A two-dimensional acceptor with heavy–light hole mixing

In effective atomic units H = ½p² + 0.2[(p_x² − p_y²)σ_x + 2p_xp_yσ_y] − ½σ_z − 1/r, with Pauli matrices σ for the two hole subbands. Enclose E, the second level with F_z = L_z + σ_z = 3, in the 2D continuum.

Bounds are rounded outwards (lower ones down, upper ones up), and each ε up to which W ≥ 0 is proved is rounded down. Gaps and percentages come from the printed numbers.

The bands' inverse masses are 0.6 and 1.4. At p = 0 the states σ_z = 1, −1 have energies −0.5 and 0.5, so the lowest edge is E₀ = −0.5. The kinetic energy is ½p·Gp for a 4×4 matrix G, whose symmetric choice has eigenvalues 0.2, 1 (×2) and 1.8. The momenta commute, so 0.4iε_abσ_z can be added to G_ab for free, which makes them 0.6 (×3) and 2.2.

The kinetic energy is at least 0.3p², and the sector's second Coulomb level has n = 7/2, so E ≥ −1/(2·0.6·3.5²) − 0.5 ≥ −0.56803.

To prove E ≥ ε, show that H − ε has at most one negative eigenvalue. For a share t of the kinetic energy, write H − ε = [t(p² + λ²)/2 − 1/r] + W. The bracket is diagonal in the Sturmians, which are Coulomb functions with the common exponent λ and ⟨1/r⟩ = 1. Its entries are tλn − 1, with n = radial nodes + |m| + ½, so only the first few are negative. W is a sum of squares ‖Xψ‖². Projecting each Xψ on a few Sturmians can only lower it, and leaves a finite matrix (Bazley–Fox).

Take t = 0.59, λ = 0.43 and ε = −0.55455, so that W = ½p·(G − 0.59)p + diag(0.0000045, 1.0000045). Drop the last term, which is positive. Let c₁ to c₈ be ψ's coefficients on (n, m, spin) = (5/2, 2, ↑), (7/2, 2, ↑), (9/2, 2, ↑), (9/2, 4, ↓), (11/2, 2, ↑), (11/2, 4, ↓), (13/2, 2, ↑), (13/2, 4, ↓). The bracket is nonnegative on all others, and on these it gives
  −0.36575c₁² − 0.11205c₂² + 0.14165c₃² + 0.14165c₄² + 0.39535c₅² + 0.39535c₆² + 0.64905c₇² + 0.64905c₈².
Projected on n ≤ 11/2, the term in p·(G − t)p adds
  0.2178(c₁ + 0.4153c₂ − 0.08296c₃ − 1.301c₄ − 0.1549c₅ − 0.5299c₆ − 0.07965c₇ − 0.2154c₈)²
  + 0.2456(c₂ + 0.4220c₃ + 0.07780c₄ − 0.3729c₅ − 1.276c₆ − 0.1918c₇ − 0.5188c₈)²
  + 0.2255(c₃ + (20√7/287)c₄ + 0.01190c₅ + 0.003352c₆ − 0.4545c₇ − (16√35/77)c₈)²
  + 0.01867(c₄ + 0.2548c₆ − 0.03511c₈)²
  + 0.006411(c₅ + (20√3/123)c₆ + (√2/2)c₇ + 0.6298c₈)²
  + 0.01624(c₆ + (√5/5)c₈)²
  + 0.002150(c₇)²
  + 0.01269(c₈)².
The sum has the diagonal −0.148, 0.171, 0.412, 0.538, 0.441, 0.874, 0.711, 1.08. Eliminating c₈ down to c₁ gives the pivots 1.08, 0.689, 0.837, 0.419, 0.517, 0.289, 0.0046, −0.360. With only one negative pivot, E ≥ −0.55455.

Now every square is projected on n ≤ N + 1. The upper bound is Rayleigh–Ritz's on n ≤ N, with its own λ, and both are checked in interval arithmetic.
N | functions | λ | t | lower | upper | gap/binding | seconds, given λ
7/2 | 2 | 0.45 | 0.54 | −0.556 | −0.5406 | 0.37 | 0.08
9/2 | 4 | 0.45 | 0.45 | −0.5460 | −0.54085 | 0.12 | 0.05
13/2 | 8 | 0.45 | 0.41 | −0.54214 | −0.54165 | 0.012 | 0.06
17/2 | 12 | 0.5 | 0.33 | −0.541850 | −0.541787 | 0.0015 | 0.06
23/2 | 18 | 0.6 | 0.23 | −0.5418149 | −0.5418097 | 1.2e-4 | 0.07
31/2 | 26 | 0.6 | 0.23 | −0.54181204 | −0.54181153 | 1.2e-5 | 0.07
43/2 | 38 | 0.8 | 0.13 | −0.541811643 | −0.541811615 | 6.7e-7 | 0.07
The binding energy obeys 0.041811615 ≤ E₀ − E ≤ 0.041811643, and relative gaps use its lower end. The earlier lower bounds fall short of the best upper one by 63% (heaviest mass) and 30% (the worked projection).

At N = 31/2 and λ = 0.6, a small t leaves more Sturmians with tλn < 1, and a large t makes W ≥ 0 fail sooner:
t | 1/(tλ) | W ≥ 0 is proved up to ε = | lower
0.02 | 83.3 | −0.50360 | none found
0.06 | 27.8 | −0.51080 | none found
0.1 | 16.7 | −0.51800 | −0.54181227
0.23 | 7.25 | −0.54140 | −0.54181204
0.41 | 4.07 | −0.57380 | −0.5739

The best Ritz function's moments (uncertified) are ⟨1/r⟩ ≈ 0.0855, ⟨r⟩ ≈ 16.0, ⟨p²⟩ ≈ 0.0899 and ⟨σ_z⟩ ≈ 0.998. The weights of abs(m) = 2 and 4 are 0.99907 and 9.3e-4.

Other levels, bounded the same way:
sector | level | lower | upper | level − E ≥ | ≤
F_z = 1 | 1 | −2.76633 | −2.76605 | −2.22452 | −2.22423
F_z = 0 | 1 | −0.743156 | −0.743148 | −0.201345 | −0.201336
F_z = 2 | 1 | −0.735798 | −0.735796 | −0.193987 | −0.193984
F_z = 3 | 1 | −0.581851 | −0.581849 | −0.040040 | −0.040037

Varying the coefficient of −σ_z:
coefficient of −σ_z | E₀ | binding at least | at most
0 | 0 | 0.053040 | 0.053046
0.25 | −0.25 | 0.042691 | 0.042692
0.5 | −0.5 | 0.041811 | 0.041812
1 | −1 | 0.041329 | 0.041330
2 | −2 | 0.041077 | 0.041078